Temple and Lehmann bounds for a sum of two powers in the s wave

In the continuum in three dimensions, H = −∇² + V(r) (ħ = 1, mass ½), with V(r) = r² − 4/√r. Bound the lowest level E with ℓ = 0, using N-term polynomials in r times r e^(−1.5r) or in r² times r e^(−0.7r²) as reduced radial functions. Errors are relative to the kinetic energy.

Bounds are rounded outwards (lower ones down, upper ones up), and Temple's parameter ρ is rounded down. Errors and the gap come from the printed numbers.

Temple's bound, E ≥ ⟨H⟩ − σ²/(ρ − ⟨H⟩) with σ² = ⟨H²⟩ − ⟨H⟩², follows from (H − E)(H − ρ) ≥ 0. It needs a ρ above ⟨H⟩ and no higher than the rest of this sector's spectrum. Interval arithmetic shows V ≥ 10.636 − 0.02244996/sinh²(0.39r) − 16.44476301 sech²(0.39r). That Pöschl–Teller potential, a constant plus α²s(s − 1)/sinh²(αr) − α²b(b + 1) sech²(αr) with α = 0.39, s = 0.82 and b = 9.91, adds −α²(b − s − 2n)² to that constant for n nodes. It therefore has its second level at 10.636 − (0.39·7.09)² ≈ 2.990, so take ρ = 2.9. For reference, node counting gives −1.323532 < E < −1.323531, with a kinetic energy near 2.19. The tables give the N-term Ritz upper bound, that state's variance and Temple bound, and Lehmann's lower bound. Brackets give errors from the middle of the node count's interval.

For u = r e^(−1.5r), Hu/u = 3/r − 4/√r − 2.25 + r². ⟨1/r⟩ = 3/2 = 1.5, ⟨1/√r⟩ = 3√3 √π/8 ≈ 1.151243 and ⟨r²⟩ = 4/3 ≈ 1.333333, so ⟨H⟩ ≈ −1.02164. The square is 9/r² − 24/r^(3/2) + 2.5/r + 18/√r + 5.0625 + 6r − 8r^(3/2) − 4.5r² + r⁴, so ⟨H²⟩ ≈ 40.50000 − 55.25964 + 3.75000 + 20.72237 + 5.06250 + 6.00000 − 8.95411 − 6.00000 + 4.44444 ≈ 10.26556 and σ² ≈ 9.2218. Temple subtracts 9.2218/3.9216 ≈ 2.352.
With u normalized and ru added, the matrices of 1, H and H² are S ≈ [[1, 1], [1, 1.33333]], H ≈ [[−1.02164, −0.865253], [−0.865253, 0.96739]] and G ≈ [[10.2656, −1.25451], [−1.25451, 19.6308]]. From the unrounded entries, Ritz's equation is λ² − 4.00714λ − 5.21095 ≈ 0. Lehmann's bound, the best Temple bound in the span, is the root below ρ of det(G − ρH − λ(H − ρS)), here λ² − 33.8009λ − 78.7243 ≈ 0.
N | Ritz | its σ² | its Temple bound | Lehmann
1 | −1.02 (14%) | 9.22 | −3.38 (94%) | −3.38 (94%)
2 | −1.03 (13%) | 11.15 | −3.87 (116%) | −2.19 (40%)
3 | −1.240 (3.8%) | 2.01 | −1.73 (19%) | −1.415 (4.2%)
4 | −1.3150 (0.39%) | 0.327 | −1.393 (3.2%) | −1.346 (1.0%)
6 | −1.3200 (0.16%) | 0.154 | −1.357 (1.5%) | −1.335 (0.52%)
8 | −1.32323 (0.014%) | 0.0949 | −1.346 (1.0%) | −1.3285 (0.23%)
At N = 8 (80 ms), the Ritz state's innermost 1% of probability carries 91% of σ², and its outermost 1% carries 2%. The node count's ρ = 3.35 would take Lehmann's bound to −1.3276 (0.19%).

For u = r e^(−0.7r²), Hu/u = −4/√r + 4.2 − 0.96r². ⟨1/√r⟩ ≈ 1.1125208 and ⟨r²⟩ = 15/14 ≈ 1.0714286, so ⟨H⟩ ≈ −1.278655. The square is 16/r − 33.6/√r + 17.64 + 7.68r^(3/2) − 8.064r² + 0.9216r⁴, so ⟨H²⟩ ≈ 21.36186 − 37.38070 + 17.64000 + 7.62871 − 8.64000 + 1.76327 ≈ 2.37314 and σ² ≈ 0.73818. Temple subtracts 0.73818/4.1787 ≈ 0.1767.
Adding r²u gives S ≈ [[1, 1.07143], [1.07143, 1.91327]], H ≈ [[−1.27865, −1.31002], [−1.31002, 1.34395]] and G ≈ [[2.37314, 2.35867], [2.35867, 12.7403]]. From the unrounded entries, Ritz's equation is λ² − 2.22752λ − 4.48789 ≈ 0. Lehmann's is λ² − 4.18125λ − 8.16523 ≈ 0.
N | Ritz | its σ² | its Temple bound | Lehmann
1 | −1.278 (2.1%) | 0.738 | −1.46 (6.2%) | −1.46 (6.2%)
2 | −1.279 (2.0%) | 0.744 | −1.46 (6.2%) | −1.45 (5.8%)
3 | −1.306 (0.80%) | 0.507 | −1.43 (4.9%) | −1.399 (3.4%)
4 | −1.312 (0.53%) | 0.426 | −1.414 (4.1%) | −1.397 (3.4%)
6 | −1.3184 (0.23%) | 0.3064 | −1.392 (3.1%) | −1.381 (2.6%)
8 | −1.3205 (0.14%) | 0.239 | −1.378 (2.5%) | −1.371 (2.2%)
At N = 8 (70 ms), the Ritz state's innermost 1% of probability carries 69% of σ², and its outermost 1% carries 3%.

With ρ = 2.9, the tables give at best −1.3285 ≤ E ≤ −1.32323, a gap of 0.24%.